Moment hierarchy for the mixed-spin (1, 1/2) Heisenberg model on the two-sublattice square-hexagon-dodecagon lattice, J = (1, 1, 1)

Spins 1 (A sites) and 1/2 (B sites) sit on the infinite square-hexagon-dodecagon lattice (4.6.12). Its 2D cell has twelve sites (A1 to A6, B1 to B6), and B5(0,1) is B5 shifted by (0,1) cells. Each cell's 18 bonds form three symmetry classes:
class 1, J₁ = 1: A1–B2, A2–B1, A3–B3, A4–B4, A5–B6, A6–B5 (making dimers)
class 2, J₂ = 1: A1–B1, A2–B2, A3–B5, A4–B6, A5–B4, A6–B3 (making dimers)
class 3, J₃ = 1: A1–B3, A2–B5(0,1), A3–B4, A4–B2, A5–B1(1,−1), A6–B6(−1,0) (making dimers)
H = Σ J Sᵢ·Sⱼ counts each bond once, with ħ = 1. Bound the ground-state energy per site, e.

Bounds and proved ranges are rounded outwards (lower ends down, upper ends up). Gaps and percentages come from the printed numbers.

Let c₁, c₂, c₃ be the means of ⟨S·S⟩ over each class. Then e = 0.5 c₁ + 0.5 c₂ + 0.5 c₃. Squares give a first bound. Their four-spin terms cancel by S×S = iS, and an unbonded pair is given its extreme S·S.
Let S be B1's spin, and L₁ the spin of A2, L₂ the spin of A1 and L₃ the spin of A5(−1,1). For U = −4S − 0.5 L₁ − 0.5 L₂ − 0.5 L₃ + iS×(L₁ + L₂ + L₃) and V = 2 + S·(L₁ + L₂ + L₃),
  0 ≤ U†·U + V² = 16 + 14S·L₁ + 14S·L₂ + 14S·L₃ + L₁² + 2L₁·L₂ + 2L₁·L₃ + L₂² + 2L₂·L₃ + L₃².
On average S·L₁ = c₁, S·L₂ = c₂, S·L₃ = c₃, L₁² = 2, L₁·L₂ ≤ 1, L₁·L₃ ≤ 1, L₂² = 2, L₂·L₃ ≤ 1 and L₃² = 2, so 14c₁ + 14c₂ + 14c₃ ≥ −28.
Multiplying by 1/28 gives e ≥ −1.0000.

Any state bounds e from above. These repeat a unit along the given cell vectors, perhaps with commuting or disjoint gates on top, so that interval arithmetic can evaluate them on the infinite lattice.
optimized unit | repeated by | e ≤
twelve unentangled spins | (1,0) (0,1) | −0.75 + 10⁻⁶
twelve spins with 18 commuting gates exp(−iθSᶻSᶻ), one a bond, in local axes | (1,0) (0,1) | −0.9342
one 12-site cluster | (1,0) (0,1) | −0.9290
one 12-site cluster joined by three 3-site gates | (1,0) (0,1) | −0.9608

The matrix ⟨P†Q⟩ over any list of operators is positive semidefinite in every state. A ground state averaged over symmetries keeps its energy, so entries can be equated under translations and 6 point operations, and many vanish or coincide by spin symmetries and time reversal. Optimizing over the remaining entries, or moments, is a semidefinite program, whose dual certificate is verified in interval arithmetic. Lists are centred on A1 and B1, with 1 included, and reach is the sum of an operator's sites' distances from the centre, in bonds. For example, with A1, B2, B1 as sites 0 to 2, the matrix's real part, summed over components, includes
P \ Q | S₀ | S₁ | S₂ | iS₀×S₁ | iS₀×S₂
S₀ | 2 | c₁ | c₂ | −c₁ | −c₂
S₁ | c₁ | 3/4 | ⟨S₁·S₂⟩ | c₁ | 0
S₂ | c₂ | ⟨S₁·S₂⟩ | 3/4 | 0 | c₂
iS₀×S₁ | −c₁ | c₁ | 0 | 1 − (1/2)c₁ | 2⟨S₁·S₂⟩ − Re⟨(S₀·S₁)(S₀·S₂)⟩
iS₀×S₂ | −c₂ | 0 | c₂ | 2⟨S₁·S₂⟩ − Re⟨(S₀·S₁)(S₀·S₂)⟩ | 1 − (1/2)c₂

rung | operators added (how many at each centre) | moments | e ≥ | relative gap to −0.9608 | uncertified c₁, c₂, c₃ | seconds
1 | Sᵢ to reach 1 (4+4) | 9 | −1.8372 | 91% | −1.22, −1.22, −1.22 | <0.1
2 | Sᵢ to reach 4 (25+25) | 95 | −1.8372 | 91% | −1.22, −1.22, −1.22 | <0.1
3 | Sᵢ·Sⱼ on bonds to reach 7 (30+30) | 253 | −1.1931 | 24% | −0.80, −0.80, −0.80 | <0.1
4 | Sᵢ×Sⱼ on bonds to reach 5 (18+18) | 404 | −1.0303 | 7.2% | −0.69, −0.69, −0.68 | 0.1
5 | rank-2 SᵢSⱼ on bonds to reach 5 (18+18) | 404 | −1.0303 | 7.2% | −0.69, −0.69, −0.68 | 0.2
6 | products of spins two steps apart to reach 2 (24+24) | 830 | −0.9799 | 2.0% | −0.66, −0.66, −0.64 | 0.6
7 | three-spin products to reach 4 (40+40) | 1361 | −0.9746 | 1.4% | −0.66, −0.66, −0.64 | 1
8 | Sᵢ to reach 5 (37+37); Sᵢ×Sⱼ on bonds to reach 11 (66+66); rank-2 SᵢSⱼ on bonds to reach 7 (30+30); products of spins two steps apart to reach 6 (114+114); three-spin products to reach 7 (100+100) | 6942 | −0.9715 | 1.1% | −0.66, −0.65, −0.63 | 90
Rank 2 is the symmetric traceless part of the tensor product, and pairs two steps apart get all three products. Three-spin products live on connected triples, as Sᵢ(Sⱼ·Sₖ) and Sᵢ·(Sⱼ×Sₖ). The levels of a three-arm star require c₁ + c₂ + c₃ ≥ −2, but rungs 1, 2, 3, 4 and 5 have −3.66, −3.66, −2.40, −2.06 and −2.06. Rung 6 has −1.96.

Starting from rung 7's −0.9746, each group of operators is either dropped or extended by one shell, and the extensions' gains were used to choose rung 8:
operators | e ≥ if dropped | next reach (how many) | moments | e ≥ if extended
Sᵢ | −0.9838 | 5 (37+37) | 1686 | −0.9745
Sᵢ·Sⱼ on bonds | −0.9752 | 9 (45+45) | 1554 | −0.9746
Sᵢ×Sⱼ on bonds | −0.9885 | 7 (30+30) | 1665 | −0.9735
rank-2 SᵢSⱼ on bonds | −0.9746 | 7 (30+30) | 1665 | −0.9746
products of spins two steps apart | −0.9774 | 4 (63+63) | 1915 | −0.9734
three-spin products | −0.9799 | 5 (52+52) | 1812 | −0.9743
Dropping Sᵢ×Sⱼ on bonds costs most, 0.0139 or 101% of that rung's gap. Adding Sᵢ·Sⱼ on bonds gained 0.6441 at first, but only 0.0006 of that is lost by dropping them now.

Rung 8 raises the −1.0000 worked out above to −0.9715, with a separate certificate that isn't printed. So −0.9715 ≤ e ≤ −0.9608, which is 0.2108 to 0.2215 below the unentangled state's −0.75. Quantum Monte Carlo on 768 sites at temperature 1/20 gives an uncertified −0.9631 ± 0.0002, 79% of the way from the lower bound to the upper. Minimizing and maximizing a mean under rung 7 and e ≤ −0.9608 bounds it too.
symmetry-averaged mean | rung 8, uncertified | best trial state | proved range
c₁ | −0.656 | −0.652 | −0.767 to −0.529
c₂ | −0.654 | −0.651 | −0.767 to −0.530
c₃ | −0.633 | −0.619 | −0.753 to −0.505
S·S on A1–A2 (2 steps) | 0.950 | not run | 0.804 to 0.996
S·S on A1–A3 (2 steps) | 0.886 | not run | 0.738 to 0.966
S·S on A1–B4 (3 steps) | −0.376 | not run | −0.523 to −0.211
S·S on A1–B5 (3 steps) | −0.374 | not run | not run
S·S on A1–A5 (4 steps) | 0.833 | not run | not run

At other values of J₃, rung 7 and a state with commuting gates, its repeating unit and angles chosen afresh for each row, give these bounds, beside the rung's uncertified means:
J₃ | e ≥ | e ≤ | relative gap | c₁ | c₂ | c₃ | S·S on A1–A2
0.25 | −0.7851 | −0.7391 | 6.2% | −0.74 | −0.74 | −0.34 | 1.00
0.5 | −0.8356 | −0.7950 | 5.1% | −0.72 | −0.72 | −0.46 | 0.99
0.75 | −0.8996 | −0.8603 | 4.6% | −0.69 | −0.69 | −0.56 | 0.97
1.25 | −1.0583 | −1.0157 | 4.2% | −0.62 | −0.62 | −0.70 | 0.93
1.5 | −1.1489 | −1.1037 | 4.1% | −0.59 | −0.59 | −0.75 | 0.91
2 | −1.3459 | −1.2955 | 3.9% | −0.52 | −0.52 | −0.82 | 0.86